The Hartree–Fock weight in propargyl alcohol, from energy moments

Propargyl alcohol, C₃H₄O, has the SMILES C#CCO, whose order numbers its heavy atoms. The conformer taken has these (x, y, z) in Å: C1 (−0.06, 0.30, −1.86), C2 (−0.10, −0.06, −0.71), C3 (−0.09, −0.48, 0.70), O4 (−0.09, 0.61, 1.61), H on C1 (−0.05, 0.63, −2.88), H on C3 (−1.00, −1.05, 0.92), H on C3 (0.76, −1.15, 0.87), H on O4 (0.64, 1.20, 1.36). Ĥ is the Coulomb Hamiltonian of 8 electrons (22 more are frozen) in 8 orbitals: 12a² 13a² 14a² 15a² of Hartree–Fock (RHF) in cc-pVDZ, and the span of their 4 most occupied MP2 natural virtuals. Its rounded integrals define a finite-basis problem, not the continuum one. Energies are in mEh, with totals counted from E(RHF) = −190.726 Eh. The Fock levels are 12a −535 (54% on O4), 13a −474 (75% on O4), 14a −400 (48% on C1), 15a −392 (49% on C1), 16a 322 (50% on C1), 17a 335 (50% on C2), 18a 881 and 19a 1043. Percentages are uncertified weights of orbitals on atoms and, below, of vectors in excitations i → a of the RHF determinant (only the largest are listed).

ψ is the lowest of 1764 ¹A states (in C₁), with energy E₀. Bound w = |⟨Φ|ψ⟩|², for the RHF determinant Φ, from its Lanczos coefficients a_k (diagonal) and b_k, which encode its energy moments, and a sharp floor under the second level. Bounds are rounded outwards. Widths are taken from the printed bounds; other table entries, intermediate steps and diagnostics use unrounded values.

As exceptions, (V/D)², the share of the variance and the share of the slack come from the printed numbers.

The second ¹A level (75% 15a → 16a), rounded down, is β = 270. A verified Cholesky factorization of Ĥ − β plus a rank-one term proves that only ψ lies below it (this step needs the whole matrix, and is not timed below). So w is Φ's whole weight below 270. These are the heaviest excitations in ψ, each with the norm V and mean energy D of its part of ĤΦ, and the first-order weight (V/D)² (all uncertified):
excitation | coupling V | energy D | (V/D)² | weight in ψ
14a 15a → 16a 17a | 186 | 1037 | 0.032 | 0.018
14a² → 16a² | 126 | 800 | 0.025 | 0.014
15a² → 17a² | 120 | 826 | 0.021 | 0.013
12a 13a → 18a 19a | 138 | 2360 | 0.0034 | 0.0027
13a² → 19a² | 115 | 2259 | 0.0026 | 0.0021

Their V² make up 80% of the variance, b₁² = 349.02². With a₁ = 0, Cantelli's inequality gives w ≥ 270²/(270² + 349.02²) ≈ 0.374. Next, a₂ = 1689.23, so the Ritz values are 844.615 ∓ √(844.615² + 349.02²) = −69.27 and 1758.50. As E₀ is below the first, averaging (Ĥ − 1758.50)² in Φ gives w ≤ (349.02² + 1758.50²)/1827.77² ≈ 0.963 (Gauss). For the other side, the pivots of the Lanczos matrix minus β start from d₁ = −270, with d₂ = 1689.23 − 270 + 349.02²/270 = 1870.4. Closing the chain with a* = β + b₂²/d₂ = 270 + 755.67²/1870.4 = 575.3 makes β an eigenvalue, with the levels −122.6, 270 and 2117.1 (Gauss–Radau) and the lowest eigenvector (1, −0.3513, 0.3803). No spectrum with these moments has less weight below β (Chebyshev–Markov–Stieltjes), so w ≥ 1/(1 + 0.3513² + 0.3803²) ≈ 0.788.

Repeating this for 9 steps (18 ms to find a_k and b_k), the lowest levels also enclose E₀ (Lehmann, Ritz). The last column uses the uncertified w = 0.93999:
k | a_k | b_k | d_k | a* | E₀ ≥ | E₀ ≤ | w ≥ | w ≤ | width/(1 − w)
1 | 0 | 349 | −270 | −181 | −451.2 | 0 | 0.374 | 1 | 10
2 | 1689 | 756 | 1870 | 575 | −122.6 | −69.2 | 0.788 | 0.963 | 2.9
3 | 2358 | 1012 | 1783 | 844 | −89.8 | −79.3 | 0.899 | 0.947 | 0.80
4 | 3230 | 1132 | 2386 | 807 | −82.9 | −81.0 | 0.9327 | 0.9422 | 0.16
5 | 3054 | 1908 | 2247 | 1890 | −82.00 | −81.37 | 0.9373 | 0.9413 | 0.067
6 | 3453 | 1361 | 1563 | 1455 | −81.77 | −81.54 | 0.9388 | 0.9405 | 0.028
7 | 3626 | 1585 | 2171 | 1426 | −81.676 | −81.601 | 0.93951 | 0.94014 | 0.010
8 | 3713 | 1620 | 2287 | 1417 | −81.642 | −81.617 | 0.93980 | 0.94004 | 0.0040
9 | 4707 | 1492 | 3290 | 946 | −81.6261 | −81.6213 | 0.939955 | 0.940004 | 0.00082

At k = 3, 85% of the slack is in the lower bound, whose spectrum puts 0.060 at 270. The true second level has no weight, and the heaviest excited levels have 0.013 at 1116 (20% 14a 15a → 16a 17a), 0.0068 at 1118 (30% 13a 15a → 17a 18a) and 0.0078 at 1171 (32% 12a 14a → 16a 17a), uncertified. Lowering β to 94 or −11 would leave w ≥ 0.805 or 0.465. Knowing E₀ = −81.62 would give Eckart's w ≥ 270/351.62 ≈ 0.767, and Gordon's w ≤ 1/(1 + (81.62/349.02)²) ≈ 0.949, and then [0.916, 0.942] at k = 2, [0.9358, 0.9406] at k = 3 and [0.93919, 0.94019] at k = 4.

Varying C3–O4 (moving its two sides rigidly), with new orbitals each time:
C3–O4 | b₁ | a₂ | b₂ | β | w ≥ (Cantelli) | w at k = 2 | w later | heaviest excitation
1.20 Å | 312 | 1386 | 518 | 279 | 0.444 | [0.847, 0.956] | [0.9397, 0.9423] at k = 5 | 0.82% 14a 15a → 16a 17a
1.42 Å | 349 | 1689 | 756 | 270 | 0.374 | [0.788, 0.963] | [0.9373, 0.9413] at k = 5 | 1.8% 14a 15a → 16a 17a
1.70 Å | 403 | 1723 | 764 | 236 | 0.255 | [0.729, 0.953] | [0.9230, 0.9278] at k = 5 | 0.86% 14a 15a → 16a 17a
1.90 Å | 412 | 1601 | 773 | 151 | 0.118 | [0.586, 0.945] | [0.9035, 0.9081] at k = 6 | 1.5% 12a 15a → 16a 18a
2.30 Å | 414 | 1468 | 828 | −38 | none | [0.066, 0.936] | [0.8339, 0.8382] at k = 10 | 6.0% 15a² → 16a²